Hydrogen in a hard sphere with a field gradient

In atomic units and without spin, H = ½p² − 1/r − 20(2z² − x² − y²) in the continuum ball r < 1, with ψ = 0 at its wall. Enclose E, the lowest level with L_z = 2 and even parity in z. Levels are counted within that sector.

Bounds are rounded outwards (lower ones and floors down, upper ones up). Gaps come from the printed numbers.

Split off U = −20(2z² − x² − y²), which is at least −40 in the ball. The rest separates, and local energies bound its first levels:
level | orbital | at least | with U = −40
1 | 3d | 14.96 | −25.04
2 | 5g | 32.03 | −7.97
3 | 4d | 39.31 | −0.69
4 | 7i | 53.91 | 13.91
5 | 6g | 66.75 | 26.75
6 | 5d | 73.60 | 33.60

Try f = r²(1 − r)Y(2, 2), where Y(ℓ, m) are normalized spherical harmonics with Condon–Shortley signs.
  (2z² − x² − y²)Y(2, 2) = r²[−(4/7)Y(2, 2) + (2√3/7)Y(4, 2)], and ⟨r²⟩ = 28/55.
With ⟨½p²⟩ = 18 and ⟨1/r⟩ = 3/2, E ≤ 18 − 1.5 + 64/11 ≤ 22.32, and the variance is 198.6. Temple's bound E ≥ ⟨H⟩ − variance/(ρ − ⟨H⟩) needs a floor ρ under level 2 but above ⟨H⟩, and −7.97 is too low.

To raise it, replace U by sU − 40(1 − s), so that every level rises with s. A floor ρ for one level then stays valid at larger s. There, each negative root of (H − ρ)v = μ(H − ρ)²v in a basis gives a floor ρ + 1/μ for one of the levels below (Lehmann). With 56 polynomials, and each s chosen beforehand from their Ritz values:
s | floor used | new floors, from level 1 | seconds, given the matrices
0.15 | 33.60 for level 6 | −18.33, −2.34, 5.96, 19.25, 32.47 | 0.003
0.5 | 32.47 for level 5 | −2.98, 10.51, 21.52, 31.55 | 0.002
0.7 | 31.55 for level 4 | 5.54, 17.73, 30.39 | 0.002
1 | 30.39 for level 3 | 17.82, 28.57 | 0.002
With ρ = 28.57 as the floor for level 2, the single function f gives about 22.318 − 198.6/6.252, so E ≥ −10. Four orthogonal functions, each normalized, do better:
function | row of H | row of H² | coefficient
r²(1 − r)Y(2, 2) | 22.31818, 8.98104, −5.36388, 0 | 696.733, 1074.749, −345.281, −158.808 | 20
r²(1 − r)(r − 7/10)Y(2, 2) | 8.98104, 51.51465, −3.32751, −4.11291 | 1074.749, 4521.516, −436.902, −749.240 | −5
r⁴(1 − r)Y(4, 2) | −5.36388, −3.32751, 35.08776, 17.07102 | −345.281, −436.902, 2188.029, 4219.038 | 4
r⁴(1 − r)(r − 11/14)Y(4, 2) | 0, −4.11291, 17.07102, 85.79292 | −158.808, −749.240, 4219.038, 15787.629 | −1
That mixture has ⟨H⟩ ≈ 8163.30967/442 ≈ 18.469026, ⟨H²⟩ ≈ 154916.129/442 ≈ 350.4890 and variance 9.38408, so 17.53 ≤ E ≤ 18.47.

Lehmann's lower bound is Temple's for the best mixture. Here it and Ritz's upper bound use polynomials in r, x, y and z that vanish at the wall, and Δ ≈ 10.7 is the distance to level 2.
degree | functions | Lehmann from 28.57 | Ritz | gap/Δ | seconds, given the matrices
3 | 1 | −10 | 23 | 3.1 | 0.002
4 | 2 | 17.1 | 19.8 | 0.25 | 0.003
5 | 4 | 17.4 | 18.7 | 0.12 | 0.003
6 | 6 | 17.79 | 18.09 | 0.028 | 0.003
7 | 9 | 17.82 | 17.93 | 0.010 | 0.003
9 | 16 | 17.8277 | 17.8328 | 4.8e-4 | 0.003
11 | 25 | 17.82805 | 17.82845 | 3.7e-5 | 0.003
13 | 36 | 17.828341 | 17.828359 | 1.7e-6 | 0.004
16 | 56 | 17.828357112 | 17.828357138 | 2.4e-9 | 0.004
The first floor, −7.97, is below E itself.

The best function has ⟨2z² − x² − y²⟩ ≈ 0.0146 (f has −0.291), and its largest weights are 0.8297 on Y(2, 2), 0.1608 on Y(4, 2), 0.0092 on Y(6, 2), 2.2e-4 on Y(8, 2) and 2.5e-6 on Y(10, 2) (uncertified).

Scaling the applied field:
factor | steps in s | level 2's floor before | after | lower | upper
0.1 | 1 | 28.03 | 31.79 | 15.4476 | 15.4477
0.3 | 1 | 20.03 | 31.21 | 16.3127 | 16.3128
0.7 | 3 | 4.03 | 29.73 | 17.5460 | 17.5461
1 | 4 | −7.97 | 28.57 | 17.8283 | 17.8284
1.3 | 5 | −19.97 | 27.63 | 17.2845 | 17.2846